The magnetization curve of the spin-½ Heisenberg diamond chain with bonds between its nodes

Each cell n ∈ ℤ has spins aₙ, bₙ and cₙ of length ½ (ħ = 1), and

H = H₀ − h Sᶻ_total, with H₀ = Σₙ [aₙ·bₙ + aₙ·cₙ + bₙ·aₙ₊₁ + cₙ·aₙ₊₁ + 1.5 bₙ·cₙ + 0.5 aₙ·aₙ₊₁].

Bound M, the ground state's Sᶻ per cell, for h ≥ 0.

Bounds on energies, M and h are rounded outwards (lower ones down, upper ones up). Widths come from the printed bounds.

Let e(h) be the ground-state energy per cell. At h = 1.75, the translates of

K = a₁·b₁ + a₁·c₁ + b₁·a₂ + c₁·a₂ + 1.5 b₁·c₁ + 0.5 a₁·a₂ − 0.875 aᶻ₁ − 0.875 aᶻ₂ − 1.75 bᶻ₁ − 1.75 cᶻ₁

add up to H. The sectors of K begin at 4.125 for total Sᶻ = −2 (1 state), −0.125 for −1 (4), −1.889 for 0 (6), −(13 + √305)/16 ≈ −1.90402 for 1 (4) and −1.125 for 2 (1). So e(1.75) ≥ −1.905.

Below, L ≤ e comes in the same way from clusters of up to ten spins, with the best added operator that cancels between translates. These are separate certificates, which are not printed, and L(1.75) = −1.87501 improves on the bound from K. A matrix-product state with ⟨H₀⟩ ≤ ε and magnetization m (both rounded safely) gives e ≤ U = ε − hm, rounded up. Reversing all spins shows that M ≥ 0 for h > 0. A ground state at h is a trial state at h′, so (h′ − h)M ≤ U(h) − L(h′), and the best h′ on each side gives the last column. A cluster certificate proves M = 1.5 for h > 3.001.

h | ε | m | U | L | proved M
0 | −1.3465 | 0 | −1.3465 | −1.37501 | within ±0.091
0.25 | −1.3388 | 0.06 | −1.3538 | −1.37501 | 0 to 0.16
0.5 | −1.3115 | 0.1319 | −1.3774 | −1.392 | 0.009 to 0.25
0.75 | −1.2503 | 0.2285 | −1.4216 | −1.438 | 0.11 to 0.32
1 | −0.99999 | 0.5 | −1.49999 | −1.50001 | 0.24 to 0.51
1.25 | −0.99999 | 0.5 | −1.62499 | −1.62501 | 0.49992 to 0.50004
1.5 | −0.99999 | 0.5 | −1.74999 | −1.75001 | 0.49996 to 0.50008
1.75 | −0.99999 | 0.5 | −1.87499 | −1.87501 | 0.49 to 0.66
2 | −0.437 | 0.7971 | −2.0312 | −2.0388 | 0.62 to 0.90
2.25 | −0.0785 | 0.9652 | −2.2502 | −2.256 | 0.84 to 1.00
2.5 | 0.0001 | 1 | −2.4999 | −2.5026 | 0.975 to 1.001
2.75 | 0.00001 | 1 | −2.74999 | −2.75085 | 0.989 to 1.001
3 | 0.00001 | 1 | −2.99999 | −3.00001 | 0.99 to 1.5
3.25 | 1.5 | 1.5 | −3.375 | −3.375 | 1.5

The trial energy −0.99999 − 0.5h exceeds L(1) by at most 0.00002 and L(1.75) by at most 0.00002, so 0.5 − 0.00002/(h − 1) ≤ M ≤ 0.5 + 0.00002/(1.75 − h) in between. For 1.1875 ≤ h ≤ 1.5625, this keeps M within 0.49989 to 0.50011, where 1/2 is 1/3 of saturation. The trial state at h = 1 has, averaged over n, ⟨aᶻₙ⟩ = 0.500, ⟨bᶻₙ⟩ = 0.000, ⟨cᶻₙ⟩ = 0.000, ⟨aₙ·bₙ⟩ = 0.000, ⟨aₙ·cₙ⟩ = 0.000, ⟨bₙ·aₙ₊₁⟩ = 0.000, ⟨cₙ·aₙ₊₁⟩ = 0.000, ⟨bₙ·cₙ⟩ = −0.750 and ⟨aₙ·aₙ₊₁⟩ = 0.250.

The trial energy 0.00001 − h exceeds L(2.25) by at most 0.00601 and L(3) by at most 0.00002, so 1 − 0.00601/(h − 2.25) ≤ M ≤ 1 + 0.00002/(3 − h) in between. For 2.625 ≤ h ≤ 2.875, this keeps M within 0.983 to 1.001, where 1 is 2/3 of saturation. The trial state at h = 2.75 has, averaged over n, ⟨aᶻₙ⟩ = 0.100, ⟨bᶻₙ⟩ = 0.450, ⟨cᶻₙ⟩ = 0.450, ⟨aₙ·bₙ⟩ = −0.075, ⟨aₙ·cₙ⟩ = −0.075, ⟨bₙ·aₙ₊₁⟩ = −0.075, ⟨cₙ·aₙ₊₁⟩ = −0.075, ⟨bₙ·cₙ⟩ = 0.250 and ⟨aₙ·aₙ₊₁⟩ = −0.150.

At h = 1.5, the rows 1 and 1.75 give (−1.50001 + 1.74999)/0.5 ≤ M ≤ (−1.74999 + 1.87501)/0.25. That interval depends on the cluster (a run of sites in the order a₁, b₁, c₁, a₂, …) as follows.

best of up to three clusters of each length, by the sum of both L | L(1) | L(1.75) | M(1.5) | width, as a part of saturation | time
a₁…a₂ | −1.649 | −1.905 | 0.20 to 0.63 | 29% | 0.05 s
a₁…b₂ | −1.629 | −1.898 | 0.24 to 0.60 | 24% | 0.07 s
a₁…c₂ | −1.512 | −1.8832 | 0.475 to 0.533 | 3.9% | 0.1 s
a₁…a₃ | −1.50017 | −1.87501 | 0.49964 to 0.50008 | 0.029% | 0.2 s
b₁…c₃ | −1.50001 | −1.87507 | 0.49996 to 0.50032 | 0.024% | 0.3 s
a₁…c₃ | −1.50001 | −1.87501 | 0.49996 to 0.50008 | 0.0080% | 0.9 s

The rounded table can't prove an exactly flat plateau, but it limits how wide one can be. A state of magnetization M has ⟨H₀⟩ ≥ L + hM for every row of the first table. To be a ground state it must lie at or below every trial energy, which is possible only between the fields listed here for chosen values of M, and in any case not beyond the saturation bound 3.001.

M | ⟨H₀⟩ ≥ | lowest h | highest h
0 | −1.37501 | 0 | (−1.3115 + 1.37501)/0.1319 ≤ 0.49
1/2 | −1.00001 | (−1.00001 + 1.2503)/(0.5 − 0.2285) ≥ 0.92 | (−0.437 + 1.00001)/(0.7971 − 0.5) ≤ 1.90
1 | −0.00001 | (−0.00001 + 0.0785)/(1 − 0.9652) ≥ 2.25 | (1.5 + 0.00001)/(1.5 − 1) ≤ 3.01